Width of the second band of the optical superlattice −0.6 cos 2x + 1.5 cos 4x + cos 8x

An atom on the infinite line has H = −d²/dx² + V with V = −0.6 cos 2x + 1.5 cos 4x + cos 8x, of period π, in recoil units. Bound the width of band 2, counting the lowest as 1.

Bounds are rounded outwards (lower ones down, upper ones up). Percentages, and bounds on the width for this V, come from the printed numbers.

V is even, so by Floquet theory gap n lies between the levels aₙ and bₙ that grow out of cos nx and sin nx. Band 2 runs from max(a₁, b₁) to min(a₂, b₂), and bounding all four as below shows that these are b₁ and b₂. Subdividing the period proves V ≥ v = −1.63, against −3.1 from the amplitudes alone.

b₁ is the lowest level among sin x, sin 3x, sin 5x, …, where
V sin x = 0.3 sin x − 1.05 sin 3x + 0.75 sin 5x − 0.5 sin 7x + 0.5 sin 9x
V sin 3x = −1.05 sin x − 0.8 sin 5x + 0.75 sin 7x + 0.5 sin 11x
V sin 5x = 0.75 sin x − 0.8 sin 3x − 0.3 sin 7x + 0.75 sin 9x + 0.5 sin 13x
Twice the mean of f(H − E)g, for f and g up to sin 5x, is the matrix

  [1.3 − E, −1.05, 0.75]
  [−1.05, 9 − E, −0.8]
  [0.75, −0.8, 25 − E]

At E = 1.143 its pivots in Gaussian elimination (exact in sign) are 0.157, 0.835 and −1.02. As one is negative, min–max gives b₁ < 1.143. On the omitted waves H − E ≥ q² + v − E, where q ≥ 7 is the wave number. So the Schur complement is at least the matrix minus Σ uuᵀ/(q² + v − E), with u each wave's column of couplings. For the lower bound take E = 1.136:

omitted | u | denominator
sin 7x | (−0.5, 0.75, −0.3) | 49 − 1.63 − 1.136 = 46.234
sin 9x | (0.5, 0, 0.75) | 81 − 1.63 − 1.136 = 78.234
sin 11x | (0, 0.5, 0) | 121 − 1.63 − 1.136 = 118.234
sin 13x | (0, 0, 0.5) | 169 − 1.63 − 1.136 = 166.234

The entries that change are
(1, 1): 0.164 − 0.25/46.234 − 0.25/78.234 ≈ 0.1553972
(1, 2): −1.05 + 0.375/46.234 ≈ −1.0418891
(1, 3): 0.75 − 0.15/46.234 − 0.375/78.234 ≈ 0.7419623
(2, 2): 7.864 − 0.5625/46.234 − 0.25/118.234 ≈ 7.8497192
(2, 3): −0.8 + 0.225/46.234 ≈ −0.7951335
(3, 3): 23.864 − 0.09/46.234 − 0.5625/78.234 − 0.25/166.234 ≈ 23.8533595

The pivots become 0.155, 0.864 and 0.0973. As none is negative, b₁ ≥ 1.136.

b₂ is the lowest level among sin 2x, sin 4x, sin 6x, …, where
V sin 2x = −0.75 sin 2x − 0.3 sin 4x + 0.25 sin 6x + 0.5 sin 10x
V sin 4x = −0.3 sin 2x − 0.5 sin 4x − 0.3 sin 6x + 0.75 sin 8x + 0.5 sin 12x
V sin 6x = 0.25 sin 2x − 0.3 sin 4x − 0.3 sin 8x + 0.75 sin 10x + 0.5 sin 14x
Up to sin 6x the matrix is

  [3.25 − E, −0.3, 0.25]
  [−0.3, 15.5 − E, −0.3]
  [0.25, −0.3, 36 − E]

At E = 3.241 its pivots are 0.00900, 2.26 and −2.75. As one is negative, b₂ < 3.241. For the lower bound take E = 3.238:

omitted | u | denominator
sin 8x | (0, 0.75, −0.3) | 64 − 1.63 − 3.238 = 59.132
sin 10x | (0.5, 0, 0.75) | 100 − 1.63 − 3.238 = 95.132
sin 12x | (0, 0.5, 0) | 144 − 1.63 − 3.238 = 139.132
sin 14x | (0, 0, 0.5) | 196 − 1.63 − 3.238 = 191.132

The entries that change are
(1, 1): 0.012 − 0.25/95.132 ≈ 0.009372
(1, 3): 0.25 − 0.375/95.132 ≈ 0.246058
(2, 2): 12.262 − 0.5625/59.132 − 0.25/139.132 ≈ 12.250691
(2, 3): −0.3 + 0.225/59.132 ≈ −0.296195
(3, 3): 32.762 − 0.09/59.132 − 0.5625/95.132 − 0.25/191.132 ≈ 32.753257

The pivots become 0.00937, 2.65 and 4.59. As none is negative, b₂ ≥ 3.238.

So 2.095 ≤ b₂ − b₁ ≤ 2.105. With other numbers of waves in each sector:

waves | b₁ | b₂ | uncertainty/width | time
1 | [1.09, 1.31] | [3.237, 3.251] | 11% | 2 ms
2 | [1.134, 1.160] | [3.2381, 3.2427] | 1.5% | 3 ms
3 | [1.1360, 1.1423] | [3.2382, 3.2409] | 0.43% | 2 ms
4 | [1.1362, 1.1392] | [3.2382, 3.2409] | 0.27% | 3 ms
5 | [1.136259, 1.136306] | [3.2383257, 3.2383274] | 0.0023% | 2 ms
6 | [1.1362600, 1.1362621] | [3.23832578, 3.23832610] | 0.00012% | 3 ms

The width therefore lies in [2.10206368, 2.10206610], about 70% of the free value 4 − 1.

A band's Wannier function is centred on x = 0 if its two edges have the same parity, and on π/2 otherwise (Kohn, Zak). Certified with up to 24 waves, and rounded outwards:

band | bottom | top | centre
1 | a₀ ≥ −0.109 | a₁ ≤ 0.646 | 0
2 | b₁ ≥ 1.136 | b₂ ≤ 3.239 | 0
3 | a₂ ≥ 4.723 | a₃ ≤ 9.004 | 0
4 | b₃ ≥ 9.073 | b₄ ≤ 15.490 | 0

Changing one amplitude:

amplitude of cos 8x | width of band 2
−1 | [2.06, 2.07]
0 | [2.08, 2.09]
0.5 | [2.09, 2.10]
1 | [2.10, 2.11]
2 | [2.11, 2.12]
3 | [2.11, 2.12]